TM gap above band 4 of a rectangular photonic crystal of round rods, with plane group p2gg

Light in the plane of an infinite crystal obeys −∇²E = (2πν)² εE, for the field perpendicular to the plane, where ν is 1 over the vacuum wavelength. The cell is spanned by perpendicular vectors of lengths 1 and 1.5. With centres in fractional coordinates, ε = 16 in discs of radius 0.13 centred at (0.15, 0.7), (0.35, 0.2), (0.65, 0.8) and (0.85, 0.3); and ε = 2 elsewhere. Bound max ν₄(k) and min ν₅(k) over the Brillouin zone.

Bounds, including that on |k|, are rounded outwards (lower ones down, upper ones up). So are the percentages that bound gap/midgap, which come from the printed bounds on ν.

Wave vectors are listed in the reciprocal basis, so exp(2πi G·r) is periodic for integers G = (h, j), and |G|² = h² + (4/9)j². The discs fill f = 4×π×0.13²/1.5 ≈ 0.1416 of the cell. So ε has mean 3.982 and Fourier coefficients 14 × f F S, where F = 2J₁(x)/x at x = 2π|G| × radius, and S is the mean of exp(−2πi G·r) over the centres. These are the first few, with each entry calculated from unrounded values:

G | G² | x | F | S | coefficient
(0, 1) | 4/9 | 0.54 | 0.963 | 0 | 0
(1, 0) | 1 | 0.82 | 0.919 | 0 | 0
(1, 1) | 13/9 | 0.98 | 0.884 | −0.182 | −0.318
(0, 2) | 16/9 | 1.09 | 0.859 | −0.809 | −1.377
(1, 2) | 25/9 | 1.36 | 0.786 | −0.476 | −0.740
(2, 0) | 4 | 1.63 | 0.702 | −0.309 | −0.430
(0, 3) | 4 | 1.63 | 0.702 | 0 | 0

Write [g] for a function's matrix in the kept plane waves. Ritz's method, with [ε], gives upper bounds. By Cauchy–Schwarz, multiplication by a positive g is at least the operator that is [1/g]⁻¹ on those waves and 0 on the rest. Apply that to g = c − ε, with a constant c > 16. The omitted waves then decouple and see ε = c. So replacing [ε] by c − [1/g]⁻¹ gives lower bounds, so long as each omitted wave has |k + G|² ≥ cν².

Symmetry and time reversal leave 1/4 of the zone, a quadrilateral with corners Γ = (0, 0), Y = (0, 1/2), X = (1/2, 0) and S = (1/2, 1/2). There |k| ≤ 0.601, so c = (least omitted |G| − 0.601)²/0.6², rounded down, serves up to ν = 0.6. Where a coarse search puts the edges:

waves | next G² | c | ν₄ at (0, 1/8) | ν₅ at (1/8, 0) | time
15 | 4 | 5.43 | ≤ 0.394, no lower bound | ≤ 0.490, no lower bound | 4 ms
47 | 97/9 | 19.9 | [0.353, 0.380] | [0.429, 0.481] | 10 ms
133 | 256/9 | 62.2 | [0.3742, 0.3782] | [0.4714, 0.4746] | 34 ms
349 | 676/9 | 180 | [0.37716, 0.37785] | [0.47362, 0.47426] | 0.3 s

With 349 waves, the symmetry points and corners have:

k | vacuum ν² | ν₄ | ν₅
Γ | 0, 4/9 (×2), 1 (×2) | [0.377, 0.378] | [0.475, 0.476]
Y | 1/9 (×2), 1 (×2), 10/9 (×4) | [0.374, 0.376] | [0.544, 0.546]
X | 1/4 (×2), 25/36 (×4) | [0.325, 0.327] | [0.520, 0.522]
S | 13/36 (×4), 5/4 (×4) | [0.285, 0.287] | [0.556, 0.558]

The quadratic form is convex in k. So on a triangle, the top Ritz value in the centre's four lowest states is greatest at a corner, and bounds ν₄ from above. Five triangles give ν₄ ≤ 0.4036, as the worst cell keeps the better bound that the same test gave on a larger cell, from which it was cut:

corners | its ν there | bound kept from a larger cell
Γ, Y, (1/4, 1/4) | 0.3867, 0.3895, 0.3719 | –
Γ, (1/4, 0), (1/4, 1/4) | 0.3957, 0.3627, 0.3702 | –
(1/4, 0), X, (1/4, 1/4) | 0.3637, 0.3403, 0.3628 | –
(1/4, 1/4), Y, S | 0.3620, 0.4129, 0.3122 | 0.4036 on Γ, Y, S
(1/4, 1/4), X, S | 0.3670, 0.3509, 0.3011 | –

For ν₅, take the lower-bound form, replace it by its tangent in k at the centre, and add a large penalty, of rank four, on its own four lowest states there. The least eigenvalue is then at most ν₅², and concave in k, so it's least at a corner. Five triangles give ν₅ ≥ 0.4481:

corners | its ν there
Γ, Y, (1/4, 1/4) | 0.4481, 0.5271, 0.4830
Γ, (1/4, 0), (1/4, 1/4) | 0.4599, 0.4691, 0.4812
(1/4, 0), X, (1/4, 1/4) | 0.4684, 0.5015, 0.4827
(1/4, 1/4), Y, S | 0.4904, 0.5216, 0.5250
(1/4, 1/4), X, S | 0.4831, 0.4942, 0.5392

Now bisect the worst cell repeatedly, each half keeping its parent's bound if that is better.

triangles | max ν₄ ≤ | min ν₅ ≥ | gap/midgap ≥ | time
2 + 2 | 0.4290 | 0.4020 | not proved | 0.2 s
5 + 5 | 0.4036 | 0.4481 | 10.4% | 0.6 s
20 + 20 | 0.3806 | 0.4717 | 21.3% | 2.6 s
80 + 80 | 0.3780 | 0.4733 | 22.3% | 9.5 s
240 + 80 | 0.3779 | 0.4733 | 22.4% | 14 s

So 0.3779 < ν < 0.4733 has no TM mode. Conversely ν₄ ≥ 0.37716 at (0, 1/8) and ν₅ ≤ 0.4741 at (5/32, 0), which encloses both edges and limits the ratio to 22.8%. Before rounding, the cutoff's uncertainty in those two levels makes up nearly all of the enclosures' combined width. The Ritz states of ν₄ at Γ and ν₅ at (5/32, 0) hold 90% and 34% of their electric energy where ε = 16.

With 147 waves and other sizes:

radius | max ν₄ | min ν₅
0.115 | [0.395, 0.403] | [0.488, 0.493]
0.125 | [0.379, 0.386] | [0.476, 0.481]
0.135 | [0.366, 0.372] | [0.462, 0.468]
0.145 | [0.354, 0.359] | [0.447, 0.454]

Raising ε anywhere lowers every frequency, so 0.403 < ν < 0.447 stays free of TM modes even if each radius errs independently by up to 0.015.